18 bosons on Haldane's sphere at 2l = 10 with softened Coulomb repulsion

N = 18 bosons share the 11 orbitals of one Landau level on a sphere, a finite shell with l = 5. That is the value 2l = (2/3) N − 2 of the Read–Rezayi ν = 3/2 state. With n_m the number of pairs of angular momentum 2l − m (m even), and Haldane's pseudopotentials V_m as coefficients,
H = 0.2927 n₀ + 0.2443 n₂ + 0.218 n₄ + 0.203 n₆ + 0.1948 n₈ + 0.1915 n₁₀.
These are the rounded values for 1/√(r² + 9) (in units of e²/εℓ) in the n = 0 Landau level, with r the chord in magnetic lengths ℓ and radius √5. There is no neutralizing background. Bound the ground-state energy E.

Bounds are rounded outwards (lower ones down, upper ones up), and the certificate's constant down. Gaps come from the printed numbers, and the shares of the excess are rounded to sum to 100%.

The 6 numbers n_m ≥ 0 sum to 153. Spread evenly over the pair states they give 37.384, the mean energy of all 1.3×10⁷ states. The occupations 50000800005 of the L_z orbitals give E ≤ 36.288. An unrestricted condensate (0.2 s) gives E ≤ 36.497. The best vector in 246,448 occupation states (20 s) gives E ≤ 35.893. Gaps to the best upper bound are given as shares of the 1.491 gained below that mean.

Minimizing ⟨H⟩ over mean n_m, under conditions that every state obeys, bounds E from below. The rank-k density multipole has the square G_k = 18 + 2 Σ R_k(m) n_m ≥ 0, where the 6j symbol in R_k(m) = 11(−1)^m{5 5 10−m; 5 5 k} makes it a polynomial in x = (10 − m)(11 − m)/60 − 1: R₁ = x, R₂ = (60 x² + x − 20)/39.
With G₁ alone, the minimum 35.294 has n₂ = 73.8 and n₄ = 79.2, where R₁ ≈ 0.200, −0.300 and G₁ = 0. Dually, with rounded multipliers, every V_m ≥ 0.2337 + 0.0526 R₁, and Σ R_k n_m ≥ −9, so E ≥ 153·0.2337 − 9·0.0526 ≥ 35.282.
With G₁ and G₂ alone, the minimum 35.768 has n₀ ≈ 6.46, n₂ ≈ 110.13 and n₁₀ = 801/22, where R₂ ≈ 0.577, −0.446, 1.000 and G₁ = G₂ = 0. Dually, again with rounded multipliers, every V_m ≥ 0.2378 + 0.0579 R₁ + 0.0115 R₂, so E ≥ 153·0.2378 − 9·0.0694 ≥ 35.758.
With G₁, …, G₃ alone, the minimum 35.870 has n₀ ≈ 19.40, n₂ ≈ 76.10, n₆ ≈ 48.66 and n₈ ≈ 8.83, where R₃ ≈ 0.330, −0.338, 0.295, −0.451 and G₁ = G₂ = G₃ = 0.
Each row gives the bound, and the multipole that its minimum violates most, both from unrounded n_m.
conditions | E ≥ | gap | worst multipole | time
G_k, k ≤ 1 | 35.294 | 40% | G₂ = −108 | <1 ms
G_k, k ≤ 2 | 35.768 | 8.4% | G₃ = −125 | <1 ms
G_k, k ≤ 3 | 35.870 | 1.5% | all ≥ 0 | <1 ms
Onsager's choice, subtracting the potential's own multipole expansion, gives 35.862 (gap 2.1%).

A rounded certificate for the full linear program subtracts
0.0283 G₁ + 0.0056 G₂ + 0.00082 G₃
from H, leaving the constant −0.624960 and pair energies ≥ 0.238525. So E ≥ 153·0.238525 − 0.624960 ≥ 35.869. The best trial state's excess of 0.024 over that sits, by unrounded values, in G₂ (45%), G₃ (39%) and n₄ (13%), with the other 3% in smaller terms. The unrounded certificate, which isn't printed, proves the stronger 35.870.

In all, 35.870 ≤ E ≤ 35.893, with the lower bound from the unrounded certificate.

The mean n_m at each optimum, and the structure factor from all the unrounded n_m (uncertified):
m | x | spread evenly | linear program | best trial
0 | 0.83 | 48.68 | 19.40 | 22.86
2 | 0.20 | 39.41 | 76.10 | 61.26
4 | −0.30 | 30.14 | 0 | 25.84
6 | −0.67 | 20.86 | 48.66 | 27.40
8 | −0.90 | 11.59 | 8.83 | 13.56
10 | −1.00 | 2.32 | 0 | 2.08
G_k/18 for k = 1, …, 10, linear program: 0, 0, 0, 0.31, 6.23, 4.44, 0.68, 1.80, 3.68, 2.40.
Best trial: 0.00, 0.10, 0.61, 1.95, 3.70, 3.26, 2.47, 2.35, 2.76, 2.62.

Adding ⟨H⟩ ≤ 35.893 and extremizing each quantity proves that every ground state has 19.40 ≤ ⟨n₀⟩ ≤ 25.82, 44.53 ≤ ⟨n₂⟩ ≤ 76.20, ⟨G₅⟩ ≤ 112.08 and G₁ ≤ 0.810. As L(L + 1) = 30 G₁, its angular momentum is L ≤ 4, out of a possible 90.